Rydberg blockade on a 12-site patch of the kagome lattice, at detuning Δ = 3

12 atoms sit on a triangular grid of spacing 1 (dots are empty):
 1   2   .   .
   3   .   4
 5   6   7   8
   .   9   .
 .  10  11   .
  12   .   .
A radius of 1.3 blockades 16 pairs: 1–2, 1–3, 2–3, 3–5, 3–6, 4–7, 4–8, 5–6, 6–7, 6–9, 7–8, 7–9, 9–10, 9–11, 10–11, 10–12. No such pair may be doubly excited. In units of half the Rabi frequency, H = −Σ σˣᵢ − Δk on the allowed configurations, where k counts excited atoms and Δ = 3. Bound the lowest energy E₀.

Bounds, including those on Hψ/ψ, ⟨k⟩ and the cliques' levels, are rounded outwards (lower ones down, upper ones up). Widths come from the printed bounds.

Keeping the blockade only inside the cliques {1,2,3}, {4,7,8}, {5,6}, {9,10,11}, {12} enlarges the space, which can only lower the energy. Each clique is then a superatom whose drive grows as √size, with lowest level −(3 + √(9 + 4×3))/2 > −3.792, −(3 + √(9 + 4×2))/2 > −3.562 and −(3 + √(9 + 4×1))/2 > −3.303, so E₀ ≥ −3×3.792 − 3.562 − 3.303 = −18.241.

Off-diagonal elements are ≤ 0, so E₀ ≥ min Hψ/ψ for any ψ > 0 (Barta). The N(k) configurations with k excitations leave at most F(k) atoms free to be excited. Take ψ = 1.3ᵏ. Then Hψ/ψ (last column) is lowest for an excited set that leaves the most free:
k | N | such a set | its free atoms | F | −k/1.3 − 3k − 1.3F ≥
0 | 1 | {} | {1…12} | 12 | −15.6
1 | 12 | {12} | {1…9,11} | 10 | −16.77
2 | 50 | {11,12} | {1…8} | 8 | −17.94
3 | 88 | {1,5,12} | {4,7,8,9,11} | 5 | −17.81
4 | 62 | {1,5,11,12} | {4,7,8} | 3 | −18.98
5 | 14 | {1,4,5,9,12} | {} | 0 | −18.85
So this ψ gives E₀ ≥ −18.98. From above, ψ = 2.5ᵏ weights the rows by N×6.25ᵏ ≈ 1, 75, 1953, 21,484, 94,604, 133,514. The unrounded weights give ⟨k⟩ ≥ 4.428, so E₀ ≤ −(3 + 2/2.5)⟨k⟩ ≤ −16.82.

Now let ψ be any function of k. Barta gives E₀ ≥ −18.7 if every ratio r(k) = ψ(k+1)/ψ(k) has F(k)r(k) ≤ 18.7 − 3k − k/r(k−1). Rounding each down:
  r(0) = 18.7/12 → 1.558
  r(1) = (18.7 − 3 − 1/1.558)/10 → 1.505
  r(2) = (18.7 − 6 − 2/1.505)/8 → 1.421
  r(3) = (18.7 − 9 − 3/1.421)/5 → 1.517
  r(4) = (18.7 − 12 − 4/1.517)/3 → 1.354
and finally 18.7 − 15 − 5/1.354 ≈ 0.0072 ≥ 0. This is a tridiagonal eigenproblem with squared off-diagonals (k+1)F(k) = 12, 20, 24, 20, 15. Rayleigh's upper bound replaces F(k) by its mean (k+1)N(k+1)/N(k), giving 12, 2²×50/12 ≈ 16.7, 3²×88/50 ≈ 15.8, 4²×62/88 ≈ 11.3, 5²×14/62 ≈ 5.65.

Or each excited atom brings its own factor:
atoms | neighbours | factor | true occupation ≈
12 | 12: {10} | 3.07 | 0.91
1, 2 | 1: {2,3} | 1.72 | 0.43
4, 8 | 4: {7,8} | 1.38 | 0.37
5 | 5: {3,6} | 1.93 | 0.72
11 | 11: {9,10} | 1.99 | 0.72
10 | 10: {9,11,12} | 0.26 | 0.001
3 | 3: {1,2,5,6} | 0.24 | 0.001
6 | 6: {3,5,7,9} | 1.48 | 0.16
7 | 7: {4,6,8,9} | 1.13 | 0.11
9 | 9: {6,7,10,11} | 1.51 | 0.16
Of the 227 configurations, none is worse than the first of these three:
  {3,10} excited, {4,7,8} free: −6 − 1/0.24 − 1/0.26 − 2×1.38 − 1.13 ≥ −17.903
  {3,7,10} excited, none free: −9 − 1/0.24 − 1/1.13 − 1/0.26 ≥ −17.898
  {3} excited, {4,7…12} free: −3 − 1/0.24 − 2×1.38 − 1.13 − 1.51 − 0.26 − 1.99 − 3.07 ≥ −17.887
So E₀ ≥ −17.903, against −18.98 with one factor.

Barta's and Rayleigh's bounds, each optimized separately, with parameters counted after symmetry and widths relative to the 2.5084 that driving provably gains below −15:
  ψ(k), from the two tridiagonal eigenvalues (5 parameters): [−18.6958, −16.8568], 73%
  a factor per excited atom (10 parameters, 0.1 s): [−17.8119, −17.4867], 13%
  × a function of k (14 parameters): [−17.7328, −17.4870], 9.8%
  × a factor per free atom (19 parameters, 0.2 s): [−17.5505, −17.5073], 1.7%
  × pair factors at distance 2 in the blockade graph (28 parameters, 0.1 s): [−17.5456, −17.5074], 1.5%
  eigenvector (all 227 configurations): [−17.5085, −17.5084]

Eigenvectors also give E₀ ≥ −16.4253 at Δ = 2.75 and −18.6093 at 3.25. By concavity in Δ, the ground state's ⟨k⟩ lies between 4(17.5084 − 16.4253) = 4.3324 and 4(18.6093 − 17.5084) = 4.4036. So a measurement finds one of the 14 maximum independent sets with probability ≥ ⟨k⟩ − 4 ≥ 0.3324 (numerically 0.51).